Squares of spin sums for a Heisenberg magnet on the complete graph of five sites

Site i has spin sᵢ and spin vector Sᵢ (ħ = 1). Enclose the lowest eigenvalue E₀ of
  (a) H = S₁·S₂ + S₁·S₃ + S₁·S₄ + S₁·S₅ + S₂·S₃ + S₂·S₄ + S₂·S₅ + S₃·S₄ + S₃·S₅ + S₄·S₅, with all spins 7/2
  (b) H = 4S₁·S₂ + 4S₁·S₃ + 4S₁·S₄ + 4S₁·S₅ + 3S₂·S₃ + 3S₂·S₄ + 5S₂·S₅ + 3S₃·S₄ + 5S₃·S₅ + 5S₄·S₅, with all spins 3/2

(a) Each Sᵢ² is a number, so any diagonal may be added to the matrix of couplings. The diagonal (1, 1, 1, 1, 1) makes it positive semidefinite:
  2H + S₁² + S₂² + S₃² + S₄² + S₅² = (S₁ + S₂ + S₃ + S₄ + S₅)².
So E₀ ≥ −[63/4 + 63/4 + 63/4 + 63/4 + 63/4]/2 = −315/8 = −39.375. Not every square can vanish:
  (S₁ + S₂ + S₃ + S₄ + S₅)² ≥ 3/4, as its spin is at least 1/2.
This adds [3/4]/2, and E₀ ≥ −39.

For an upper bound, take coherent spins in a plane, with sites 1 to 5 at 0°, 300°, 240°, 120°, 120°. Each bond gives its coupling times sᵢsⱼ times a cosine. Leaving out any zeros, ⟨H⟩ = (49/4)·(1/2) + (49/4)·(−1/2) + (49/4)·(−1/2) + (49/4)·(−1/2) + (49/4)·(1/2) + (49/4)·(−1) + (49/4)·(−1) + (49/4)·(−1/2) + (49/4)·(−1/2) + 49/4 = −245/8 = −30.625. For classical vectors of lengths sᵢ the same identity gives H ≥ −245/8, so this is a classical ground state.

To do better, take the state with
  the singlets S₁·S₄ = S₂·S₃ = −63/4
  S₅ᶻ = 7/2
A bond between separate factors of the state gives ⟨Sᵢᶻ⟩⟨Sⱼᶻ⟩. This gives ⟨H⟩ = −63/4 − 63/4 = −63/2 = −31.5.

Hence −39 ≤ E₀ ≤ −31.5, a gap of 24% of the trial energy's depth below the spectrum's mean (at 0). Numerically (uncertified) E₀ ≈ −39.0000, so the upper bound has all of the slack.

(b) The diagonal (8, 3, 3, 3, 11) makes the couplings positive semidefinite:
  2H + 8S₁² + 3S₂² + 3S₃² + 3S₄² + 11S₅² = 2(2S₁ + S₂ + S₃ + S₄ + S₅)² + (S₂ + S₃ + S₄ + 3S₅)².
So E₀ ≥ −[8·(15/4) + 3·(15/4) + 3·(15/4) + 3·(15/4) + 11·(15/4)]/2 = −105/2 = −52.5. Also
  (2S₁ + S₂ + S₃ + S₄ + S₅)² ≥ 3. With A = S₁ and B = S₂ + S₃ + S₄ + S₅ it equals 2(A + B)² + 2A² − B², which is least when A + B, A and B have the spins 1/2, 3/2 and 2.
  (S₂ + S₃ + S₄ + 3S₅)² ≥ 9. With A = S₂ + S₃ + S₄ and B = S₅ it equals 3(A + B)² − 2A² + 6B², which is least when the spins are 2, 7/2 and 3/2.
This adds [2·3 + 9]/2, and E₀ ≥ −45.

For an upper bound, take coherent spins in a plane, with sites 1 to 5 at 0°, 180°, 180°, 180°, 0°. Then ⟨H⟩ = 9·(−1) + 9·(−1) + 9·(−1) + 9 + 27/4 + 27/4 + (45/4)·(−1) + 27/4 + (45/4)·(−1) + (45/4)·(−1) = −63/2 = −31.5. For classical vectors the same identity gives H ≥ −63/2, so this is a classical ground state.

To do better, take the state with
  S₁ + S₅ (spin 3) and S₂ + S₃ + S₄ (spin 9/2) coupled to spin 3/2 up, with scalar product −33/2 and ⟨S₁ᶻ⟩ = ⟨S₅ᶻ⟩ = −9/10, ⟨S₂ᶻ⟩ = ⟨S₃ᶻ⟩ = ⟨S₄ᶻ⟩ = 11/10
In a group of sites at its largest spin p, Sᵢ acts as sᵢ/p times the group's spin, and an inner bond gives sᵢsⱼ. The moments follow from a rule: if spins p and q are coupled to total spin S with Sᶻ = S, the first has the mean z component [S(S+1) + p(p+1) − q(q+1)]/(2S + 2). This gives ⟨H⟩ = 4·(−11/4) + 4·(−11/4) + 4·(−11/4) + 4·(9/4) + 3·(9/4) + 3·(9/4) + 5·(−11/4) + 3·(9/4) + 5·(−11/4) + 5·(−11/4) = −45. The bounds meet, so E₀ = −45.